Testing 15 moments of four fermion modes

The c are fermion operators, and n = c†c. Does any state have these means?
  (a) ⟨n₁⟩ = 0.5, ⟨n₃⟩ = 0.5, ⟨n₄⟩ = 0.4, ⟨n₁n₂⟩ = 0.1, ⟨n₁n₃⟩ = 0.4, ⟨n₂n₃⟩ = 0.1, ⟨n₂n₄⟩ = 0.4, ⟨n₃n₄⟩ = 0, ⟨c†₁c₄⟩ = 0.2, ⟨n₁c†₂c₃⟩ = 0.1, ⟨n₂c†₁c₄⟩ = 0.2, ⟨n₃c†₁c₄⟩ = 0, ⟨n₄c†₂c₃⟩ = 0, ⟨c†₁c†₂c₄c₃⟩ = 0, ⟨c†₁c†₃c₄c₂⟩ = 0.4
  (b) ⟨n₁⟩ = 0.16, ⟨n₃⟩ = 0.96, ⟨n₄⟩ = 0.2, ⟨n₁n₂⟩ = 0, ⟨n₁n₃⟩ = 0.16, ⟨n₂n₃⟩ = 0.64, ⟨n₂n₄⟩ = 0.04, ⟨n₃n₄⟩ = 0.16, ⟨c†₁c₄⟩ = 0.16, ⟨n₁c†₂c₃⟩ = 0, ⟨n₂c†₁c₄⟩ = 0, ⟨n₃c†₁c₄⟩ = −0.04, ⟨n₄c†₂c₃⟩ = 0.08, ⟨c†₁c†₂c₄c₃⟩ = 0, ⟨c†₁c†₃c₄c₂⟩ = −0.08
  (c) ⟨n₁⟩ = 0.44, ⟨n₃⟩ = 0.66, ⟨n₄⟩ = 0.24, ⟨n₁n₂⟩ = 0.36, ⟨n₁n₃⟩ = 0.04, ⟨n₂n₃⟩ = 0.36, ⟨n₂n₄⟩ = 0.14, ⟨n₃n₄⟩ = 0.16, ⟨c†₁c₄⟩ = −0.24, ⟨n₁c†₂c₃⟩ = −0.12, ⟨n₂c†₁c₄⟩ = −0.12, ⟨n₃c†₁c₄⟩ = −0.02, ⟨n₄c†₂c₃⟩ = 0.18, ⟨c†₁c†₂c₄c₃⟩ = 0.04, ⟨c†₁c†₃c₄c₂⟩ = 0.16
  (d) ⟨n₁⟩ = 0.45, ⟨n₃⟩ = 0.3, ⟨n₄⟩ = 0.3, ⟨n₁n₂⟩ = 0.45, ⟨n₁n₃⟩ = 0.05, ⟨n₂n₃⟩ = 0.2, ⟨n₂n₄⟩ = 0.2, ⟨n₃n₄⟩ = 0.05, ⟨c†₁c₄⟩ = −0.35, ⟨n₁c†₂c₃⟩ = −0.15, ⟨n₂c†₁c₄⟩ = −0.3, ⟨n₃c†₁c₄⟩ = −0.05, ⟨n₄c†₂c₃⟩ = −0.1, ⟨c†₁c†₂c₄c₃⟩ = −0.15, ⟨c†₁c†₃c₄c₂⟩ = 0

(a) For A = x₁·n₁c₄ + x₂·c†₃c₂c₁ + x₃·c†₃c₄c₂ + x₄·n₄c₁ with real x, every state has ⟨A†A + AA†⟩ = xᵀMx ≥ 0 (the T2 condition). Here Mᵢⱼ is the real part of ⟨Oᵢ†Oⱼ + OⱼOᵢ†⟩, for the operators O in A. The given means are real, so the adjoint of each operator has the same mean:
  M₁₁ = ⟨n₁⟩; M₁₂ = ⟨c†₁c†₂c₄c₃⟩; M₁₃ = −⟨n₁c†₂c₃⟩; M₁₄ = −⟨c†₁c₄⟩
  M₂₂ = ⟨n₃⟩ + ⟨n₁n₂⟩ − ⟨n₁n₃⟩ − ⟨n₂n₃⟩; M₂₃ = −⟨n₂c†₁c₄⟩ + ⟨n₃c†₁c₄⟩; M₂₄ = ⟨n₄c†₂c₃⟩
  M₃₃ = ⟨n₃⟩ − ⟨n₂n₃⟩ + ⟨n₂n₄⟩ − ⟨n₃n₄⟩; M₃₄ = −⟨c†₁c†₃c₄c₂⟩
  M₄₄ = ⟨n₄⟩
With the given numbers, M = [[0.5, 0, −0.1, −0.2], [0, 0.1, −0.2, 0], [−0.1, −0.2, 0.8, −0.4], [−0.2, 0, −0.4, 0.4]]. No principal 2 × 2 minor is negative. Completing squares,
  10xᵀMx = (x₂ − 2x₃)² + (−x₁ − 2x₃ + 2x₄)² + (1/4)(4x₁ − 3x₃)² − (9/4)x₃².

The squared forms are independent, so a negative coefficient makes xᵀMx negative for some x, and no state has these means. For example, A = n₁c₄ + n₄c₁ + 2c†₃c₂c₁ + c†₃c₄c₂ demands ⟨n₁⟩ + 5⟨n₃⟩ + ⟨n₄⟩ − 2⟨c†₁c₄⟩ + 4⟨n₁n₂⟩ − 4⟨n₁n₃⟩ − 5⟨n₂n₃⟩ + ⟨n₂n₄⟩ − ⟨n₃n₄⟩ − 2⟨n₁c†₂c₃⟩ − 4⟨n₂c†₁c₄⟩ + 4⟨n₃c†₁c₄⟩ + 4⟨n₄c†₂c₃⟩ + 4⟨c†₁c†₂c₄c₃⟩ − 2⟨c†₁c†₃c₄c₂⟩ ≥ 0, but 0.5 + 5·0.5 + 0.4 − 2·0.2 + 4·0.1 − 4·0.4 − 5·0.1 + 0.4 − 2·0.1 − 4·0.2 − 2·0.4 = −0.1.

(b) With the given numbers, M = [[0.16, 0, 0, −0.16], [0, 0.16, −0.04, 0.08], [0, −0.04, 0.2, 0.08], [−0.16, 0.08, 0.08, 0.2]]. Completing squares,
  25xᵀMx = 4(x₁ − x₄)² + (2x₂ + 2x₃ + x₄)² + (−5x₂ + x₃)² − 25x₂².

No state has these means: A = n₁c₄ + 2n₄c₁ − c†₃c₂c₁ − c†₃c₄c₂ demands ⟨n₁⟩ + 2⟨n₃⟩ + 4⟨n₄⟩ − 4⟨c†₁c₄⟩ + ⟨n₁n₂⟩ − ⟨n₁n₃⟩ − 2⟨n₂n₃⟩ + ⟨n₂n₄⟩ − ⟨n₃n₄⟩ + 2⟨n₁c†₂c₃⟩ − 2⟨n₂c†₁c₄⟩ + 2⟨n₃c†₁c₄⟩ − 4⟨n₄c†₂c₃⟩ − 2⟨c†₁c†₂c₄c₃⟩ + 4⟨c†₁c†₃c₄c₂⟩ ≥ 0, but 0.16 + 2·0.96 + 4·0.2 − 4·0.16 − 0.16 − 2·0.64 + 0.04 − 0.16 + 2·(−0.04) − 4·0.08 + 4·(−0.08) = −0.04.

(c) With the given numbers, M = [[0.44, 0.04, 0.12, 0.24], [0.04, 0.62, 0.1, 0.18], [0.12, 0.1, 0.28, −0.16], [0.24, 0.18, −0.16, 0.24]]. Completing squares,
  50xᵀMx = (2/11)(11x₁ + x₂ + 3x₃ + 6x₄)² + (1/660)(87x₂ − 124x₃ + 60x₄)² + (1/7740)(387x₂ + 416x₃)² − (12884/387)x₃².

No state has these means: A = n₁c₄ − n₄c₁ − c†₃c₄c₂ demands ⟨n₁⟩ + ⟨n₃⟩ + ⟨n₄⟩ + 2⟨c†₁c₄⟩ − ⟨n₂n₃⟩ + ⟨n₂n₄⟩ − ⟨n₃n₄⟩ + 2⟨n₁c†₂c₃⟩ − 2⟨c†₁c†₃c₄c₂⟩ ≥ 0, but 0.44 + 0.66 + 0.24 + 2·(−0.24) − 0.36 + 0.14 − 0.16 + 2·(−0.12) − 2·0.16 = −0.08.

(d) With the given numbers, M = [[0.45, −0.15, 0.15, 0.35], [−0.15, 0.5, 0.25, −0.1], [0.15, 0.25, 0.25, 0], [0.35, −0.1, 0, 0.3]]. Completing squares,
  20xᵀMx = (1/5)(3x₁ + 5x₂ + 5x₃)² + (1/5)(−6x₁ + 5x₂ − 2x₄)² + (1/130)(23x₁ + 26x₄)² − (529/130)x₁².

No state has these means: A = n₁c₄ − n₄c₁ + c†₃c₂c₁ − c†₃c₄c₂ demands ⟨n₁⟩ + 2⟨n₃⟩ + ⟨n₄⟩ + 2⟨c†₁c₄⟩ + ⟨n₁n₂⟩ − ⟨n₁n₃⟩ − 2⟨n₂n₃⟩ + ⟨n₂n₄⟩ − ⟨n₃n₄⟩ + 2⟨n₁c†₂c₃⟩ + 2⟨n₂c†₁c₄⟩ − 2⟨n₃c†₁c₄⟩ − 2⟨n₄c†₂c₃⟩ + 2⟨c†₁c†₂c₄c₃⟩ − 2⟨c†₁c†₃c₄c₂⟩ ≥ 0, but 0.45 + 2·0.3 + 0.3 + 2·(−0.35) + 0.45 − 0.05 − 2·0.2 + 0.2 − 0.05 + 2·(−0.15) + 2·(−0.3) − 2·(−0.05) − 2·(−0.1) + 2·(−0.15) = −0.1.